The monomer–dimer gas on a three-dimensional net with coordination 3, 5 and 6

The infinite net has sites A, B and C in each cell (r₁,r₂,r₃). The bonds are A–A(0,0,1), A–B, A–B(0,−1,0), A–C, A–C(0,−1,0), B–B(0,0,1), B–C(−1,0,0) and their translates, where a bare letter means cell 0. Dimers cover bonds, no two sharing a site, with activity z = 1. Bound the pressure p = lim (ln Z)/N per site.

Bounds are rounded outwards (lower ones down, upper ones up). Gaps and percentages come from the printed numbers.

By Heilmann–Lieb the matching polynomial's roots are real, with squares x ≤ 4(6 − 1) = 20. So p is the mean of g(x) = ½ ln(1 + x), whose derivatives alternate in sign. By Godsil, ⟨xᵏ⟩ counts closed walks of length 2k on the tree of self-avoiding paths.

From A, the paths of 1, 2, … steps number 6, 22, 82, 314, 1182, and the closed walks of 2, 4, … steps 6, 6² + 2×5 + 2×4 + 2×2 = 58, 6³ + 2×6×22 + 2×5² + 2×4² + 2×2² + 82 = 652, then 7914 and 100668.
From B, the paths of 1, 2, … steps number 5, 20, 78, 288, 1084, and the closed walks of 2, 4, … steps 5, 5² + 2×5 + 2×4 + 2 = 45, 5³ + 2×5×20 + 2×5² + 2×4² + 2² + 78 = 489, then 5833 and 73501.
From C, the paths of 1, 2, … steps number 3, 14, 58, 212, 800, and the closed walks of 2, 4, … steps 3, 3² + 2×5 + 4 = 23, 3³ + 2×3×14 + 2×5² + 4² + 58 = 235, then 2723 and 33775.
With three rings of 4 bonds per cell, the mean first departs from that on the tree of all non-reversing paths at k = 4: 5498 − 8×3/3 = 5490.

For k = 0, 1, …, the moments mₖ = ⟨xᵏ⟩ begin 1, 14/3, 42, 1376/3, 5490, 207944/3, 906244, 12144412. The means of (20 − x)xᵏ begin 46/3, 154/3, 1144/3, 11050/3, 121456/3, 1440148/3.

A Gauss, Radau or Lobatto rule replaces the spectrum by a few weighted nodes with the same moments up to order K, fixing none, one or both ends of x's range as nodes. The others are the roots of a polynomial that is orthogonal under the weight which vanishes at those ends. The rule integrates a Hermite interpolant of g, whose remainder has one sign, so rules with a node at 0 give lower bounds and the others upper bounds.
K = 1: Lobatto gives (23/30) g(0) + (7/30) g(20), so p ≥ 0.355.
   Gauss gives g(14/3), so p ≤ 0.868.
K = 2: Radau gives (13/27) g(0) + (14/27) g(9), so p ≥ 0.596.
   Radau gives 0.9208 g(77/23) + (91/1149) g(20) ≈ 0.677 + 0.121, so p ≤ 0.798.
K = 3: Lobatto gives (219/520) g(0) + (343/624) g(52/7) + (7/240) g(20) ≈ 0 + 0.586 + 0.044, so p ≥ 0.630.
   Gauss, from the roots of 91x² − 1182x + 1694, gives 0.6883 g(1.640) + 0.3117 g(11.35) ≈ 0.334 + 0.392, so p ≤ 0.726.
K = 4: Radau, from the roots of 847x² − 14301x + 45461, gives 0.3145 g(0) + 0.4763 g(4.247) + 0.2092 g(12.64) ≈ 0 + 0.395 + 0.273, so p ≥ 0.668.
   Radau, from the roots of 2409x² − 27677x + 32747, gives 0.63437 g(1.339) + 0.35487 g(10.15) + 0.010762 g(20) ≈ 0.270 + 0.428 + 0.016, so p ≤ 0.714.
K = 5: Lobatto, from the roots of 32747x² − 505252x + 1403597, gives 0.2876 g(0) + 0.4618 g(3.634) + 0.2466 g(11.80) + 0.003974 g(20) ≈ 0 + 0.354 + 0.314 + 0.006, so p ≥ 0.674.
   Gauss, from the roots of 14297x³ − 297718x² + 1498945x − 1048478, gives 0.5108 g(0.8312) + 0.3394 g(6.576) + 0.1498 g(13.42) ≈ 0.155 + 0.344 + 0.200, so p ≤ 0.699.
K = 6: Radau, from the roots of 524239x³ − 12950255x² + 89298902x − 147594793, gives 0.2326 g(0) + 0.40008 g(2.4173) + 0.25465 g(8.3691) + 0.112696 g(13.9166) ≈ 0 + 0.24582 + 0.28488 + 0.15228, so p ≥ 0.682.
   Radau, from the roots of 4036537x³ − 78272195x² + 356752946x − 217397749, gives 0.478202 g(0.718424) + 0.3409 g(5.843) + 0.17944 g(12.829) + 0.001448 g(20) ≈ 0.1295 + 0.3278 + 0.2357 + 0.0022, so p ≤ 0.696.

Gaps are relative to the last row's midpoint, p ≈ 0.688, and some odd K are skipped.
K | p ≥ | p ≤ | gap/p
6 | 0.682 | 0.696 | 2.0%
7 | 0.6845 | 0.6911 | 0.96%
8 | 0.6867 | 0.6904 | 0.54%
10 | 0.6878 | 0.6890 | 0.17%
12 | 0.68819 | 0.68853 | 0.049%
These rules and 12 exact moments took 2 s. The Mayer series begins 7/3 − 21/2 + 688/9 − 2745/4 ≈ −618.0, with growing terms. Over a range of z, K = 8 gives:
z | p ≥ | p ≤
1/4 | 0.322930 | 0.322977
1/2 | 0.48588 | 0.48644
1 | 0.6867 | 0.6904
2 | 0.918 | 0.932
4 | 1.171 | 1.208
10 | 1.526 | 1.612

The covered share of the sites is ρ = ⟨zx/(1 + zx)⟩. Its derivatives in x alternate too, and the rules without the top node are Padé approximants. These are the first few.
ρ ≤ 14z/(3 + 14z) ≤ 0.8236
ρ ≥ 14z/(3 + 27z) ≥ 0.4666
ρ ≤ (1274z + 5082z²)/(273 + 3546z + 5082z²) ≤ 0.7141
ρ ≥ (11858z + 93492z²)/(2541 + 42903z + 136383z²) ≥ 0.5793
ρ ≤ (200158z + 2366630z² + 3145434z³)/(42891 + 893154z + 4496835z² + 3145434z³) ≤ 0.6659
K = 12 gives 0.6346 ≤ ρ ≤ 0.6368. The Bethe approximation, which ignores rings, gives p ≈ 0.68796, and that lies 0.033% of p below the lower bound.